Bounds on Li₂H₂⁶⁺ (R × 3R/2 rectangle, R = 1.25 bohr) carried over from other molecules

Two electrons move in the continuum around fixed nuclei: Li(1), H(1), Li(2) and H(2) go round a rectangle, whose side Li(1)–H(1) is R and whose side H(1)–Li(2) is 3R/2, where R = 1.25. In atomic units Ĥ = h₁ + h₂ + 1/r₁₂, with h = −∇²/2 − 3/r_Li(1) − 1/r_H(1) − 3/r_Li(2) − 1/r_H(2). Energies omit the nuclear repulsion, 2·3/1.25 + 2·3/1.875 + 1/2.2535 + 9/2.2535 ≈ 12.438. The point group is C2h, with Li(1) at (1.13, 0, 0), H(1) at (0.43, 1.04, 0), Li(2) at (−1.13, 0, 0) and H(2) at (−0.43, −1.04, 0). How well do certified results for other charges and sizes bound the energy E of its lowest singlet and triplet, with no new integral?

Bounds are rounded outwards (lower ones down, upper ones up), with L/κ and its weighted sum rounded down and the cost of missing charge up. Percentages come from the printed numbers.

Let another molecule have the certified lower bound L, and fit on some of these centres when enlarged κ times. Scaling gives κT − ΣZ/r + 1/r₁₂ ≥ L/κ with its charges Z, where T is the kinetic energy. Averaging over equivalent placings shares those charges out. From a library of solved molecules of comparable charge and size, a linear program picks some, with weights w that use no more repulsion than Ĥ has (Σw ≤ 1), and leave a share t = 1 − Σwκ ≥ 0 of T. If charges totalling z are missing once w is rounded down, they and tT are bounded like a hydrogenic atom, which costs z²/t for singlets and 5z²/(8t) for triplets. Then E is at least Σ wL/κ less that cost. Each row names a molecule, its charges and the centres that it is put on, and κ is the first two centres' distance here over that in the molecule (rounded up if irrational). The linear program is run with molecules of up to two, three and then four centres, and a run is left out if it closes under a tenth of the remaining gap to the direct upper bound below.

singlets of diatomics | L | κ | Z at Li(1) | Z at H(1) | L/κ | w
Li₂⁴⁺ (3, 3) on Li(1), Li(2) | −10.670 | 2.25347/3 ≈ 0.75116 | 3 | 0 | −14.205 | 0.662
B₂⁸⁺ (5, 5) on Li(1), Li(2) | −29.508 | 2.25347/2 ≈ 1.12674 | 5 | 0 | −26.189 | 0.012
C₂¹⁰⁺ (6, 6) on Li(1), Li(2) | −43.354 | 2.25347/1.5 ≈ 1.50232 | 6 | 0 | −28.859 | 0.158
C₂¹⁰⁺ (6, 6) on H(1), H(2) | −43.354 | 2.25347/1.5 ≈ 1.50232 | 0 | 6 | −28.859 | 0.166
weighted sum |  | 0.99754048 | 2.994 | 0.996 | −19.0683 | 0.998

With z = 2·0.006 + 2·0.004 and t = 0.00245952, E ≥ −19.0683 − 0.1627 = −19.2310.

singlets of up to four centres | L | κ | Z at Li(1) | Z at H(1) | L/κ | w
B₂⁸⁺ (5, 5) on Li(1), Li(2) | −29.508 | 2.25347/2 ≈ 1.12674 | 5 | 0 | −26.189 | 0.253
C₂¹⁰⁺ (6, 6) on Li(1), Li(2) | −43.354 | 2.25347/1.5 ≈ 1.50232 | 6 | 0 | −28.859 | 0.059
He₂H₂⁴⁺ (2, 1, 2, 1) on Li(1), H(1), Li(2), H(2) | −7.475 | 1.25/1.5 = 5/6 | 2 | 1 | −8.970 | 0.373
He₄⁶⁺ (2, 2, 2, 2) on Li(1), H(1), Li(2), H(2) | −11.698 | 1.25/1.25 = 1 | 2 | 2 | −11.698 | 0.313
weighted sum |  | 29926063/30000000 | 2.991 | 0.999 | −15.3358 | 0.998

With z = 2·0.009 + 2·0.001 and t = 73937/30000000, E ≥ −15.3358 − 0.1624 = −15.4982. From above, the library's best singlet trial function for this shape, that of He₂H₂⁴⁺ (2, 1, 2, 1) on Li(1), H(1), Li(2), H(2), with κ = 5/6, has T ≤ 3.575, 1/r₁₂ ≤ 0.460 and Σ1/r ≥ 2.259 at Li(1)/Li(2) and 1.235 at H(1)/H(2), so E ≤ 3.575/(5/6)² + (0.460 − 6·2.259 − 2·1.235)/(5/6) ≤ −13.528.

triplets of diatomics | L | κ | Z at Li(1) | Z at H(1) | L/κ | w
Li₂⁴⁺ (3, 3) on Li(1), Li(2) | −10.670 | 2.25347/3 ≈ 0.75116 | 3 | 0 | −14.205 | 0.662
B₂⁸⁺ (5, 5) on Li(1), Li(2) | −29.508 | 2.25347/2 ≈ 1.12674 | 5 | 0 | −26.189 | 0.012
C₂¹⁰⁺ (6, 6) on Li(1), Li(2) | −43.352 | 2.25347/1.5 ≈ 1.50232 | 6 | 0 | −28.857 | 0.158
C₂¹⁰⁺ (6, 6) on H(1), H(2) | −43.352 | 2.25347/1.5 ≈ 1.50232 | 0 | 6 | −28.857 | 0.166
weighted sum |  | 0.99754048 | 2.994 | 0.996 | −19.0677 | 0.998

With z = 2·0.006 + 2·0.004 and t = 0.00245952, E ≥ −19.0677 − 0.1017 = −19.1694.

triplets of up to four centres | L | κ | Z at Li(1) | Z at H(1) | L/κ | w
B₂⁸⁺ (5, 5) on Li(1), Li(2) | −29.508 | 2.25347/2 ≈ 1.12674 | 5 | 0 | −26.189 | 0.253
C₂¹⁰⁺ (6, 6) on Li(1), Li(2) | −43.352 | 2.25347/1.5 ≈ 1.50232 | 6 | 0 | −28.857 | 0.059
He₂H₂⁴⁺ (2, 1, 2, 1) on Li(1), H(1), Li(2), H(2) | −7.415 | 1.25/1.5 = 5/6 | 2 | 1 | −8.898 | 0.373
He₄⁶⁺ (2, 2, 2, 2) on Li(1), H(1), Li(2), H(2) | −11.418 | 1.25/1.25 = 1 | 2 | 2 | −11.418 | 0.313
weighted sum |  | 29926063/30000000 | 2.991 | 0.999 | −15.2212 | 0.998

With z = 2·0.009 + 2·0.001 and t = 73937/30000000, E ≥ −15.2212 − 0.1015 = −15.3227. From above, the library's best triplet trial function for this shape, that of He₂H₂⁴⁺ (2, 1, 2, 1) on Li(1), H(1), Li(2), H(2), with κ = 5/6, has T ≤ 3.958, 1/r₁₂ ≤ 0.406 and Σ1/r ≥ 2.341 at Li(1)/Li(2) and 1.205 at H(1)/H(2), so E ≤ 3.958/(5/6)² + (0.406 − 6·2.341 − 2·1.205)/(5/6) ≤ −13.560.

Solving this system directly shows the losses. In brackets is each bound's distance from the direct upper bound, relative to the ionization energy (the ion's ground energy, from a separate trial function, less this level's upper bound: −7.280 + 13.964 = 6.684 for ¹Ag, −7.280 + 13.946 = 6.666 for ³Bu):

spin | direct enclosure | direct, without electron repulsion | carried lower bounds | carried upper bound
singlet | [−13.9647411, −13.9647027] | −14.572 (9.1%) | −19.2310 (79%), −15.4982 (23%) | −13.528 (6.5%)
triplet | [−13.94685520, −13.94684626] | −14.430 (7.2%) | −19.1694 (78%), −15.3227 (21%) | −13.560 (5.8%)